The first gap of the optical lattice −1.5 cos 2x

An atom on the infinite line has H = −d²/dx² + V with V = −1.5 cos 2x, of period π, in recoil units. Bound the gap between bands 1 and 2.

Bounds are rounded outwards (lower ones down, upper ones up). Percentages, and bounds on the gap for this V, come from the printed numbers.

V is even, so by Floquet theory gap n lies between the levels aₙ and bₙ that grow out of cos nx and sin nx. Here they are a₁ and b₁, of antiperiod π. Adding the amplitudes gives V ≥ v = −1.5.

a₁ is the lowest level among cos x, cos 3x, cos 5x, …, where
V cos x = −0.75 cos x − 0.75 cos 3x
V cos 3x = −0.75 cos x − 0.75 cos 5x
V cos 5x = −0.75 cos 3x − 0.75 cos 7x
Twice the mean of f(H − E)g, for f and g up to cos 5x, is the matrix

  [0.25 − E, −0.75, 0]
  [−0.75, 9 − E, −0.75]
  [0, −0.75, 25 − E]

At E = 0.187 its pivots in Gaussian elimination (exact in sign) are 0.0630, −0.116 and 29.7. As one is negative, min–max gives a₁ < 0.187. On the omitted waves H − E ≥ q² + v − E, where q ≥ 7 is the wave number. So the Schur complement is at least the matrix minus Σ uuᵀ/(q² + v − E), with u each wave's column of couplings. For the lower bound take E = 0.186:

omitted | u | denominator
cos 7x | (0, 0, −0.75) | 49 − 1.5 − 0.186 = 47.314

The entries that change are
(3, 3): 24.814 − 0.5625/47.314 ≈ 24.8021

The pivots become 0.0640, 0.0249 and 2.25. As none is negative, a₁ ≥ 0.186.

b₁ is the lowest level among sin x, sin 3x, sin 5x, …, where
V sin x = 0.75 sin x − 0.75 sin 3x
V sin 3x = −0.75 sin x − 0.75 sin 5x
V sin 5x = −0.75 sin 3x − 0.75 sin 7x
Up to sin 5x the matrix is

  [1.75 − E, −0.75, 0]
  [−0.75, 9 − E, −0.75]
  [0, −0.75, 25 − E]

At E = 1.673 its pivots are 0.0770, 0.0218 and −2.47. As one is negative, b₁ < 1.673. For the lower bound take E = 1.672:

omitted | u | denominator
sin 7x | (0, 0, −0.75) | 49 − 1.5 − 1.672 = 45.828

The entries that change are
(3, 3): 23.328 − 0.5625/45.828 ≈ 23.3157

The pivots become 0.0780, 0.116 and 18.5. As none is negative, b₁ ≥ 1.672.

So 1.485 ≤ b₁ − a₁ ≤ 1.487. With other numbers of waves in each sector:

waves | a₁ | b₁ | uncertainty/gap | time
1 | [0.173, 0.251] | [1.653, 1.751] | 12% | 2 ms
2 | [0.18600, 0.18618] | [1.67295, 1.67323] | 0.031% | 2 ms
3 | [0.18601631, 0.18601640] | [1.67297578, 1.67297592] | 1.5×10⁻⁵% | 2 ms

The gap therefore lies in [1.48695938, 1.48695961].

A band's Wannier function is centred on x = 0 if its two edges have the same parity, and on π/2 otherwise (Kohn, Zak). Certified with up to 24 waves, and rounded outwards:

band | bottom | top | centre
1 | a₀ ≥ −0.266 | a₁ ≤ 0.187 | 0
2 | b₁ ≥ 1.672 | b₂ ≤ 3.954 | 0
3 | a₂ ≥ 4.218 | a₃ ≤ 9.029 | 0

Changing one amplitude:

amplitude of cos 2x | a₁ − b₁
−0.375 | [−0.375, −0.374]
−0.75 | [−0.749, −0.748]
−1.5 | [−1.49, −1.48]
−3 | [−2.90, −2.89]